The order of levels in a Coulomb-plus-quadratic potential in three dimensions

(a) A particle in three dimensions has H = −∇² + V with V = 4r² − 4/r (ħ²/2m = 1). Let E(n, ℓ) be the level with n radial nodes and angular momentum ℓ ≥ 0. Place E(1, 1) among the nodeless levels E(0, ℓ).
(b) As in (a), with V = 9r² − 4/r.

Bounds are rounded outwards (lower ones down, upper ones up). Percentages come from the rounded numbers as printed.

(a) Sector ℓ = 1. Writing ψ = rYf(r), with Y a spherical harmonic, makes f a radial function in 5 dimensions, with ∇²f = f″ + 4f′/r and weight r⁴. The isotonic potential V₀ = 4r² − 5/(4r²) has levels eₙ = 2(4n + 4). Since
  r²(V − V₀ + 16/5) = 16r²/5 − 4r + 5/4 = (16/5)(r − 5/8)² ≥ 0
min–max gives E(1, 1) ≥ 16 − 16/5 = 64/5.

Take φ = r^(3/2) e^(−4r) and the orthogonal χ = (r − 1)φ. Matrix elements are taken as (g, Hh) = ∫(g′h′ + Vgh). Averaging over the normalized φ², ⟨rⁿ⁺¹⟩/⟨rⁿ⟩ = (n + 8)/8, so ⟨1/r²⟩ = 32/21, ⟨1/r⟩ = 8/7, ⟨r⟩ = 1, ⟨r²⟩ = 9/8, ⟨r³⟩ = 45/32 and ⟨r⁴⟩ = 495/256. Then
  (φ, Hφ) = ⟨4r² + 16 − 16/r + 9/(4r²)⟩ = 9/2 + 16 − 128/7 + 24/7 = 79/14
  (φ, Hχ) = ⟨4r³ − 4r² + 16r − 36 + 79/(4r) − 9/(4r²)⟩ = 45/8 − 9/2 + 16 − 36 + 158/7 − 24/7 = 15/56
  (χ, Hχ) = ⟨4r⁴ − 8r³ + 20r² − 56r + 249/4 − 47/(2r) + 9/(4r²)⟩ = 495/64 − 45/4 + 45/2 − 56 + 249/4 − 188/7 + 24/7 = 809/448
  ‖χ‖² = ⟨r² − 2r + 1⟩ = 9/8 − 2 + 1 = 1/8
The Ritz values solve (E − 79/14)(E − 809/56) = 225/392, so E(0, 1) ≤ 1125/112 − √((493/112)² + 225/392) < 5.58 and E(1, 1) ≤ 1125/112 + √((493/112)² + 225/392) < 14.52.

Sector ℓ = 2, where ψ = r²f(r) times a harmonic and the weight is r⁶. The state f = e^(−a²r²/2) has ⟨rⁿ⁺²⟩/⟨rⁿ⟩ = (n + 7)/(2a²) and ⟨r⟩ = 16/(5√π·a), and kinetic energy 7a²/2. So ⟨H⟩ = 7a²/2 + 14/a² − 64a/(15√π), which has a minimum near a = 1.51, and a = 3/2 gives E(0, 2) ≤ 63/8 + 56/9 − 32/(5√π) < 10.49.

Sector ℓ = 3, where ψ = r³f(r) times a harmonic and the weight is r⁸. Here H ≥ inf U with U = V + div W − W² and div W = W′ + 8W/r. For W = 11r/6 + 1/2,
  div W = 33/2 + 4/r and W² = 121r²/36 + 11r/6 + 1/4
  U = 23r²/36 − 11r/6 + 65/4
  U − 687/46 = 23r²/36 − 11r/6 + 121/92 = (23/36)(r − 33/23)² ≥ 0
so E(0, 3) ≥ 687/46 > 14.93.

So E(0, 2) < E(1, 1) < E(0, 3), with 12.80 ≤ E(1, 1) ≤ 14.52, a width of 20% of its numerical height above E(0, 1). Numerically (uncertified), E(1, 1) ≈ 14.000, E(0, 1) ≈ 5.424, E(0, 2) ≈ 10.465 and E(0, 3) ≈ 15.012.

(b) Sector ℓ = 1. Writing ψ = rYf(r), with Y a spherical harmonic, makes f a radial function in 5 dimensions, with ∇²f = f″ + 4f′/r and weight r⁴. Let ξ = P exp(−∫W dr) have one node. States that vanish at ξ's node form a subspace of codimension one, on which Barta's argument works on each side, so E(1, 1) ≥ inf U with U = Hξ/ξ = V + div W − W² + (2WP′ − ∇²P)/P and div W = W′ + 4W/r. W is chosen to cancel the pole, and primes mean d/dr. Take P = r − 5/6 and W = 3r − 1/10. Then
  2WP′ − ∇²P = 6r − 1/5 − 4/r = (6 + 24/(5r))(r − 5/6)
  V + div W − W² = 3r/5 + 1499/100 − 22/(5r)
  U = 3r/5 + 2099/100 + 2/(5r)
  r(U − 439/20) = 3r²/5 − 24r/25 + 2/5 = (3/5)(r − 4/5)² + 2/125 ≥ 0
so E(1, 1) ≥ 439/20 = 21.95.

Take φ = r² e^(−11r/2) and the orthogonal χ = (r − 9/11)φ. Averaging over the normalized φ², ⟨rⁿ⁺¹⟩/⟨rⁿ⟩ = (n + 9)/11, so ⟨1/r²⟩ = 121/56, ⟨1/r⟩ = 11/8, ⟨r⟩ = 9/11, ⟨r²⟩ = 90/121, ⟨r³⟩ = 90/121 and ⟨r⁴⟩ = 1080/1331. Then
  (φ, Hφ) = ⟨9r² + 121/4 − 26/r + 4/r²⟩ = 810/121 + 121/4 − 143/4 + 121/14 = 8332/847
  (φ, Hχ) = ⟨9r³ − 81r²/11 + 121r/4 − 225/4 + 300/(11r) − 36/(11r²)⟩ = 810/121 − 7290/1331 + 99/4 − 225/4 + 75/2 − 99/14 = 2715/18634
  (χ, Hχ) = ⟨9r⁴ − 162r³/11 + 17557r²/484 − 173r/2 + 3555/44 − 3294/(121r) + 324/(121r²)⟩ = 9720/1331 − 14580/1331 + 790065/29282 − 1557/22 + 3555/44 − 1647/44 + 81/14 = 349785/204974
  ‖χ‖² = ⟨r² − 18r/11 + 81/121⟩ = 90/121 − 162/121 + 81/121 = 9/121
The Ritz values solve (E − 8332/847)(E − 38865/1694) = 819025/2869636, so E(0, 1) ≤ 55529/3388 − √((22201/3388)² + 819025/2869636) < 9.82 and E(1, 1) ≤ 55529/3388 + √((22201/3388)² + 819025/2869636) < 22.97.

Sector ℓ = 2, where ψ = r²f(r) times a harmonic and the weight is r⁶. The state f = e^(−a²r²/2) has ⟨rⁿ⁺²⟩/⟨rⁿ⟩ = (n + 7)/(2a²) and ⟨r⟩ = 16/(5√π·a), and kinetic energy 7a²/2. So ⟨H⟩ = 7a²/2 + 63/(2a²) − 64a/(15√π), which has a minimum near a = 1.82, and a = 7/4 gives E(0, 2) ≤ 343/32 + 72/7 − 112/(15√π) < 16.80.

Sector ℓ = 3, where ψ = r³f(r) times a harmonic and the weight is r⁸. Here H ≥ inf U with U = V + div W − W² and div W = W′ + 8W/r. For W = 14r/5 + 1/2,
  div W = 126/5 + 4/r and W² = 196r²/25 + 14r/5 + 1/4
  U = 29r²/25 − 14r/5 + 499/20
  U − 93/4 = 29r²/25 − 14r/5 + 17/10 = (29/25)(r − 35/29)² + 3/290 ≥ 0
so E(0, 3) ≥ 93/4 = 23.25.

So E(0, 2) < E(1, 1) < E(0, 3), with 21.95 ≤ E(1, 1) ≤ 22.97, a width of 8.1% of its numerical height above E(0, 1). Numerically (uncertified), E(1, 1) ≈ 22.140, E(0, 1) ≈ 9.474, E(0, 2) ≈ 16.702 and E(0, 3) ≈ 23.357.